Density-matrix conditions for a seven-site cluster with 14 bonds in the Hubbard model

The seven sites have one orbital each, and the 14 bonds are 1–2–…–7, 1–3, 1–4, 1–5, 1–6, 1–7, 2–5, 3–5 and 3–7. The Hamiltonian is H = −Σ tᵢⱼhᵢⱼ + U Σ nᵢ↑nᵢ↓, where hᵢⱼ = Σσ (c†ᵢσ cⱼσ + h.c.) hops along a bond. The hopping tᵢⱼ is 0.5 on 2–3, 2–5, 3–4 and 4–5, and 1 on the other bonds, with U = 6.

We bound E₀, the lowest energy of this finite lattice model with four electrons and any spin, by minimizing ⟨H⟩ under conditions that every two-electron density matrix obeys. The dual solutions are verified in interval arithmetic.

Bounds are rounded outwards (lower ones down, upper ones up). Gaps, gains and their percentages come from the printed numbers, and those marked ≤ are rounded up.

The one-electron levels are −3.755, −0.574, 0 (twice), 0.510, 1.819 and 2, so four free electrons close a shell below a gap of 0.574. The best determinant found, with Sᶻ = 1, gives E₀ ≤ −6.292 and a Lanczos vector of spin 0 over 441 determinants gives E₀ ≤ −6.896, a correlation energy of 0.604.

Averaged over spin rotations and the four permutations of the sites that preserve H, the one- and two-electron density matrices have 245 distinct entries, which fix ⟨H⟩ and are tied by ⟨Σnᵢ⟩ = 4 and ⟨c†c(Σnᵢ − 4)⟩ = 0. Condition D asks for ⟨A†A⟩ ≥ 0 for every combination A of products cc, which gives blocks of 28 singlet and 21 triplet pairs. Alone, it lets all 6 electron pairs take the ground state of two electrons with the one-body terms divided by 3. That energy is at least −2.1405 for a singlet and −1.4431 for a triplet, so E₀ ≥ 6×(−2.1405) = −12.8430. This puts 3.69 electrons in one orbital.

Q does the same for c†c†, and G for c†c less a constant, with 49 charge and 49 spin operators. T1 and T2 ask for ⟨A†A + AA†⟩ ≥ 0 with A made of ccc or of c†cc, in which three-electron terms cancel; T2 has 343 spin-½ and 147 spin-3/2 operators. Symmetry splits the blocks further.

conditions | largest block | seconds | E₀ ≥ | gap/correlation energy
DQ | 14 | 0.09 | −7.649 | 125%
DG | 21 | 0.2 | −7.139 | 40%
DQG | 21 | 0.2 | −7.128 | 38%
DQG + T1 | 40 | 0.4 | −7.104 | 34%
DQG + T2 terms within a bond | 40 | 0.3 | −7.122 | 37%
DQG + T2 terms on any two sites | 55 | 0.3 | −7.118 | 37%
DQG + T1 + T2 | 124 | 1.9 | −6.975 | 13%

The optima found violate the missing conditions by these lowest eigenvalues, for A with a unit vector of coefficients over distinct products of spin orbitals.

optimum | Q (singlet, triplet) | G (charge, spin) | T1 (spin ½, 3/2) | T2 (spin ½, 3/2)
D | −0.90, −0.90 | −0.36, −3.7 | −0.94, −0.94 | −3.7, −3.7
DQ | imposed | −0.071, −0.14 | −0.055, −0.030 | −0.17, −0.20
DG | −0.031, ≥ 0 | imposed | −0.053, −0.0015 | −0.069, −0.021
DQG | imposed | imposed | −0.032, ≥ 0 | −0.040, −0.022
DQG + T1 | imposed | imposed | imposed | −0.028, −0.021

A most violated T2 operator at the DQG optimum has 3%, 56% and 41% of its weight on one, two and three sites. Of the 0.153 that T1 and T2 gain together, T1 alone brings 16% and T2 within bonds 4%. Taking one block out of DQG lowers its unrounded bound by 1.924 for D's singlets, 0.327 for G's spin block, 0.054 for G's charge block, 0.011 for D's triplets and 0.011 for Q's singlets, and by under 0.001 for Q's triplets. Some of the uncertified optimal moments compare with the symmetry-averaged trial state's as follows.

moment | DQ | DQG | all five | trial state
⟨n₁⟩ | 0.564 | 0.540 | 0.534 | 0.530
⟨n₂⟩ | 0.575 | 0.641 | 0.668 | 0.630
⟨n₃⟩ | 0.461 | 0.429 | 0.422 | 0.397
⟨n₆⟩ | 0.682 | 0.660 | 0.644 | 0.708
⟨n₁↑n₁↓⟩ | 0.009 | 0.025 | 0.031 | 0.033
⟨n₂↑n₂↓⟩ | 0.001 | 0.005 | 0.006 | 0.008
⟨n₃↑n₃↓⟩ | 0.002 | 0.009 | 0.013 | 0.015
⟨n₆↑n₆↓⟩ | 0.010 | 0.016 | 0.019 | 0.028
⟨h₁₂⟩ | 0.570 | 0.559 | 0.547 | 0.547
⟨h₁₃⟩ | 0.870 | 0.841 | 0.846 | 0.854
⟨h₁₆⟩ | 0.582 | 0.569 | 0.587 | 0.581
⟨h₂₃⟩ | 0.551 | 0.530 | 0.518 | 0.519
⟨h₃₅⟩ | 0.685 | 0.711 | 0.710 | 0.721
⟨S₁·S₂⟩ | −0.057 | −0.043 | −0.038 | −0.034
⟨S₁·S₃⟩ | −0.158 | −0.110 | −0.101 | −0.097
⟨S₁·S₆⟩ | −0.080 | −0.045 | −0.047 | −0.042
⟨S₂·S₃⟩ | −0.058 | −0.048 | −0.050 | −0.033
natural occupation 1 | 1.946 | 1.893 | 1.893 | 1.885
natural occupation 2 | 1.478 | 1.313 | 1.261 | 1.521
natural occupation 3 | 0.228 | 0.452 | 0.527 | 0.299
natural occupation 4 | 0.199 | 0.231 | 0.213 | 0.240

As the electron number N varies, the first three rungs give these lower bounds.

N | best determinant | trial spin | E₀ ≤ | DQ | DG | DQG | last gap/correlation energy
2 | −6.48872 | 0 | −6.84460 | −6.84461 | −6.84461 | −6.84461 | ≤0.01%
3 | −6.511 | 1/2 | −7.072 | −7.515 | −7.156 | −7.150 | 14%
4 | −6.292 | 0 | −6.896 | −7.649 | −7.139 | −7.128 | 38%
5 | −5.601 | 1/2 | −6.259 | −7.435 | −6.763 | −6.749 | 74%
6 | −4.555 | 1 | −5.167 | −6.664 | −5.824 | −5.798 | 103%